The one-dimensional soft-Coulomb model of [He–H–He]³⁺

Two electrons on a continuous line repel by w(r) = 1/√(r² + 1), in atomic units. Fixed nuclei of charges 2, 1 and 2 at x = −2, −0.5 and 2 attract each with v(x) = −2/√((x + 2)² + 1) − 1/√((x + 0.5)² + 1) − 2/√((x − 2)² + 1). E is the lowest singlet. Nuclear repulsion is not included.

Bounds, including those on v, orbital energies and Onsager's cost, are rounded outwards (lower ones down, upper ones up). Gaps and the percentage recovered come from the printed numbers.

Cutting the line at ±7 with Neumann conditions can only lower E, and v ≥ −0.766 outside. With one or two electrons out there, their repulsion dropped and the rest bounded as below, the energy is at least −2.730 − 0.766 = −3.496 or −2 × 0.766 = −1.532. So a lower bound for |x| < 7 holds on the whole line, up to −3.496.

At the nuclei, v(−2) = −2 − 1/√3.25 − 2/√17 = −3.040, v(−0.5) = −2/√3.25 − 1 − 2/√7.25 = −2.852 and v(2) = −2/√17 − 1/√7.25 − 2 = −2.856. Inside the cuts, orbitals 1 to 4 have energies of at least −2.730, −2.414, −1.947, −1.457. Dropping w gives E ≥ −2 × 2.730 = −5.460.

Onsager: w is positive definite, so the two electrons with countercharges 0.6, 0.7 and 0.6 at −2, −0.5 and 2 have energy ≥ 0, self-terms included. In place of their repulsion, v becomes −1.4/√((x + 2)² + 1) − 0.3/√((x + 0.5)² + 1) − 1.4/√((x − 2)² + 1), at a cost of ½(2 + 0.6² + 0.7² + 0.6²)w(0) + 0.42w(1.5) + 0.42w(2.5) + 0.36w(4) ≤ 2.082. The new levels inside the cuts give E ≥ −2 × 1.604 − 2.082 = −5.290, recovering 30% of w's effect (about 0.574).

A preliminary trial state gives E ≤ −4.88. Bazley's inequality w ≥ P[P(w + c)⁻¹P]⁻¹P − c holds for any projection P and shift c > 0. If P keeps the orbital products with energy under the cutoff −4.88 + c, all others stay at or above −4.88, and a finite matrix gives the bound. For the orbitals (1,1) alone, ⟨w⟩ ≈ 0.677 would become 1/0.8872 − 0.5 ≈ 0.627 at c = 0.5. The cutoff −4.38 keeps (1,1), (1,2), (1,3) and (2,2), where 1/(w + 0.5) ≈ [[0.887, −0.091, 0.077, −0.103], [−0.091, 0.974, −0.131, 0.116], [0.077, −0.131, 0.973, −0.121], [−0.103, 0.116, −0.121, 0.980]]. From unrounded entries and orbital energies, H becomes [[−4.8061, 0.0871, −0.0674, 0.1025], [0.0871, −4.5795, 0.1238, −0.1014], [−0.0674, 0.1238, −4.1125, 0.1091], [0.1025, −0.1014, 0.1091, −4.2707]], which gives −4.888. The best trial state's main configurations in the first eight orbitals have these uncertified weights.
orbitals | energy | in that matrix's lowest state | in the best trial state
(1,1) | −2 × 2.730 = −5.460 | 0.7568 | 0.7445
(1,2) | −2.730 − 2.414 = −5.144 | 0.1558 | 0.1612
(2,2) | −2 × 2.414 = −4.828 | 0.0576 | 0.0601
(1,3) | −2.730 − 1.947 = −4.677 | 0.0298 | 0.0308
(2,3) | −2.414 − 1.947 = −4.361 | left out | 0.0022
(3,3) | −2 × 1.947 = −3.894 | left out | 0.0007
(1,4) | −2.730 − 1.457 = −4.187 | left out | 0.0002
all others | – | under 0.0005 | 0.0003

Rayleigh–Ritz with walls at ±7 gives upper bounds, and gaps are relative to w's effect, 0.574.
c | cutoff | Neumann states | lower | upper | gap | time
0.5 | −4.38 | 4 | −4.8873 | −4.8815 | 1.0% | 70 ms
1.5 | −3.38 | 13 | −4.88594 | −4.88536 | 0.10% | 60 ms
3 | −1.88 | 34 | −4.88577 | −4.88565 | 0.021% | 60 ms
10 | 5.12 | 154 | −4.8857387 | −4.8857342 | 0.00078% | 90 ms
At the fixed cutoff −1.88, c = 0.15 gives −4.886229, c = 1.5 gives −4.885848, c = 3 gives −4.885769 and c = 3.3 gives only the omitted states' −1.88 − 3.3 = −5.18. Altogether −4.8857387 ≤ E ≤ −4.8857342.

Moving the three nuclei gives:
spacings | nuclear repulsion | that plus E
0.5, 1.5 | 2w(0.5) + 2w(1.5) + 4w(2) = 4.6871 | [−1.47188, −1.47187]
1, 2 | 2w(1) + 2w(2) + 4w(3) = 3.5736 | [−1.86873, −1.86872]
1.5, 2.5 | 2w(1.5) + 2w(2.5) + 4w(4) = 2.82232425 | [−2.0634145, −2.0634099]
2, 3 | 2w(2) + 2w(3) + 4w(5) = 2.3113 | [−2.17886, −2.17885]
3, 4 | 2w(3) + 2w(4) + 4w(7) = 1.6832 | [−2.33615, −2.33613]
The total falls at each step outwards.